A one-dimensional cluster A₄B₂ with contact forces

The real line holds four bosons A of mass 1 and two bosons B of mass 1. H = Σpᵢ²/2mᵢ + Σgᵢⱼδ(xᵢ − xⱼ) over 15 pairs (ħ = 1), where g(AA) = −2, g(AB) = −4 and g(BB) = −3. Is A₄B₂ stable, and where is the bottom E of its spectrum?

Decimal bounds, including those on the margin of stability, are rounded outwards (lower ones down, upper ones up). Percentages come from the printed bounds.

A pair of reduced mass μ has the cusp exp(−κ|x|), with κ = −μg: κ(AA) = 2 × 1/2 = 1, κ(AB) = 4 × 1/2 = 2 and κ(BB) = 3 × 1/2 = 3/2. So A₂ is bound at −½ × 1 × 2 = −1, AB is bound at −½ × 2 × 4 = −4 and B₂ is bound at −½ × 3/2 × 3 = −9/4.

Hall–Post: the internal kinetic energy is the sum of the pairs' relative ones with weights (mᵢ + mⱼ)/6, and each weight divides that pair's energy. That gives E ≥ −6 × 1/(1/3) − 8 × 4/(1/3) − (9/4)/(1/3) = −483/4 = −120.7500.

Barta: E is at least the least Hψ/ψ of any positive ψ. The product ψ of the 15 cusps cancels every δ, and decays in each gap at the rate a = Σκ of the pairs spanning it. With vᵢ = −∂ᵢ ln ψ/mᵢ, the nine orderings up to reflection have
ordering | a | v | Hψ/ψ = −Σ½mv² | probability, rounded to sum to 1
AAAABB | 7, 12, 15, 16, 19/2 | −7, −5, −3, −1, 13/2, 19/2 | −433/4 | 0.0895
AAABAB | 7, 12, 15, 25/2, 19/2 | −7, −5, −3, 5/2, 3, 19/2 | −377/4 | 0.1146
AAABBA | 7, 12, 15, 25/2, 7 | −7, −5, −3, 5/2, 11/2, 7 | −337/4 | 0.1555
AABAAB | 7, 12, 27/2, 25/2, 19/2 | −7, −5, −3/2, 1, 3, 19/2 | −353/4 | 0.1273
AABABA | 7, 12, 27/2, 25/2, 7 | −7, −5, −3/2, 1, 11/2, 7 | −313/4 | 0.1728
AABBAA | 7, 12, 27/2, 12, 7 | −7, −5, −3/2, 3/2, 5, 7 | −305/4 | 0.0900
ABAAAB | 7, 25/2, 27/2, 25/2, 19/2 | −7, −11/2, −1, 1, 3, 19/2 | −361/4 | 0.1223
ABAABA | 7, 25/2, 27/2, 25/2, 7 | −7, −11/2, −1, 1, 11/2, 7 | −321/4 | 0.0830
BAAAAB | 19/2, 25/2, 27/2, 25/2, 19/2 | −19/2, −3, −1, 1, 3, 19/2 | −401/4 | 0.0450
The least value, in AAAABB, proves E ≥ −433/4 = −108.2500. The probabilities go as 1/Πa, halved for AABBAA, ABAABA and BAAAAB with no separate mirror image, and averaging with their unrounded values gives E ≤ −87.4193.

The v need not be a gradient. Squaring ∂ᵢ + mᵢvᵢ proves E ≥ −max Σ½mv² whenever the separation speeds of two neighbours, before and after their exchange, add up to at least −2g: 4 for AA, 8 for AB and 6 for BB. The optimum rounds to this, with v reversed and negated in mirror images.
ordering | v | Σ½mv²
AAAABB | −6.55, −4.55, −2.55, −0.55, 5.61, 8.61 | 88.0071
AAABAB | −6.86, −4.86, −2.86, 1.89, 3.73, 8.93 | 88.04435
AAABBA | −7.02, −5.02, −3.02, 2.09, 5.09, 7.89 | 88.06475
AABAAB | −7.15, −5.15, −1.72, 1.53, 3.53, 8.97 | 87.93305
AABABA | −7.35, −5.35, −1.65, 1.24, 5.27, 7.83 | 87.99345
AABBAA | −7.47, −5.47, −1.5, 1.5, 5.47, 7.47 | 87.9718
ABAAAB | −7.46, −5.29, −0.72, 1.28, 3.28, 8.91 | 87.9695
ABAABA | −7.67, −5.3, −1, 1, 5.3, 7.67 | 87.9189
BAAAAB | −8.83, −3, −1, 1, 3, 8.83 | 87.9689
In AABABA, for instance, AA has 2 × 2 = 4, AB has 3.7 + 4.3 = 8 with ABAABA, BA has 2.89 + 5.11 = 8 with AAABBA, AB has 4.03 + 3.97 = 8 with AABBAA and BA has 2.56 + 5.44 = 8 with AABAAB. Hence E ≥ −88.06475.

For an upper bound, let the rate in a gap depend freely on the two groups that it separates: a = 7.3 for A–A₃B₂, 9 for B–A₄B, 12.2 for A₂–A₂B₂, 12.6 for AB–A₃B, 15 for B₂–A₄, 14.8 for A₃–AB₂ and 13.8 for A₂B–A₂B.
ordering | probability | v | Σ½mv² | contacts Σga
AAAABB | 0.1018 | −7.3, −4.9, −2.6, −0.2, 6, 9 | 100.6 | −14.6 − 24.4 − 29.6 − 60 − 27 = −155.6
AAABAB | 0.1212 | −7.3, −4.9, −2.6, 2.2, 3.6, 9 | 91.43 | −14.6 − 24.4 − 59.2 − 50.4 − 36 = −184.6
AAABBA | 0.1494 | −7.3, −4.9, −2.6, 2.2, 5.3, 7.3 | 85.14 | −14.6 − 24.4 − 59.2 − 37.8 − 29.2 = −165.2
AABAAB | 0.1300 | −7.3, −4.9, −1.6, 1.2, 3.6, 9 | 87.63 | −14.6 − 48.8 − 55.2 − 25.2 − 36 = −179.8
AABABA | 0.1603 | −7.3, −4.9, −1.6, 1.2, 5.3, 7.3 | 81.34 | −14.6 − 48.8 − 55.2 − 50.4 − 29.2 = −198.2
AABBAA | 0.0828 | −7.3, −4.9, −1.6, 1.6, 4.9, 7.3 | 79.86 | −14.6 − 48.8 − 41.4 − 48.8 − 14.6 = −168.2
ABAAAB | 0.1259 | −7.3, −5.3, −1.2, 1.2, 3.6, 9 | 89.11 | −29.2 − 50.4 − 27.6 − 25.2 − 36 = −168.4
ABAABA | 0.0776 | −7.3, −5.3, −1.2, 1.2, 5.3, 7.3 | 82.82 | −29.2 − 50.4 − 27.6 − 50.4 − 29.2 = −186.8
BAAAAB | 0.0510 | −9, −3.6, −1.2, 1.2, 3.6, 9 | 95.40 | −36 − 25.2 − 27.6 − 25.2 − 36 = −150
The unrounded entries give E ≤ −87.7193, and sums of 3, 8 and 24 such functions, which lack in–out correlation between identical particles, give −87.7376, −87.7690 and −87.7823 (1.2 s).

Against E ≤ −87.7823, relative gaps are 38% for Hall–Post, 23% for Barta and 0.24% for the unrounded v, whose bound is −87.9923 (30 ms). Uncertified, the optimum's multipliers (and the trial state) give probability 0.151 (0.159) to AABABA, 0.144 (0.149) to AAABBA and 0.132 (0.130) to AABAAB, the trial state's three likeliest orderings, while ⟨δ⟩ is 3.30 (3.34) for AA, 3.89 (3.86) for AB and 3.95 (3.93) for BB.

The same bound on the fragments gives thresholds of at least −55.5232 for A + A₃B₂, at least −40.8365 for B + A₄B, at least −32.0189 for A₂ + A₂B₂, at least −27.4400 for AB + A₃B, at least −22.9824 for A₂B + A₂B, at least −17.5414 for A₃ + AB₂ and −49/4 for B₂ + A₄. So A₄B₂ is stable, by at least 32.2591, or about 37% of |E|.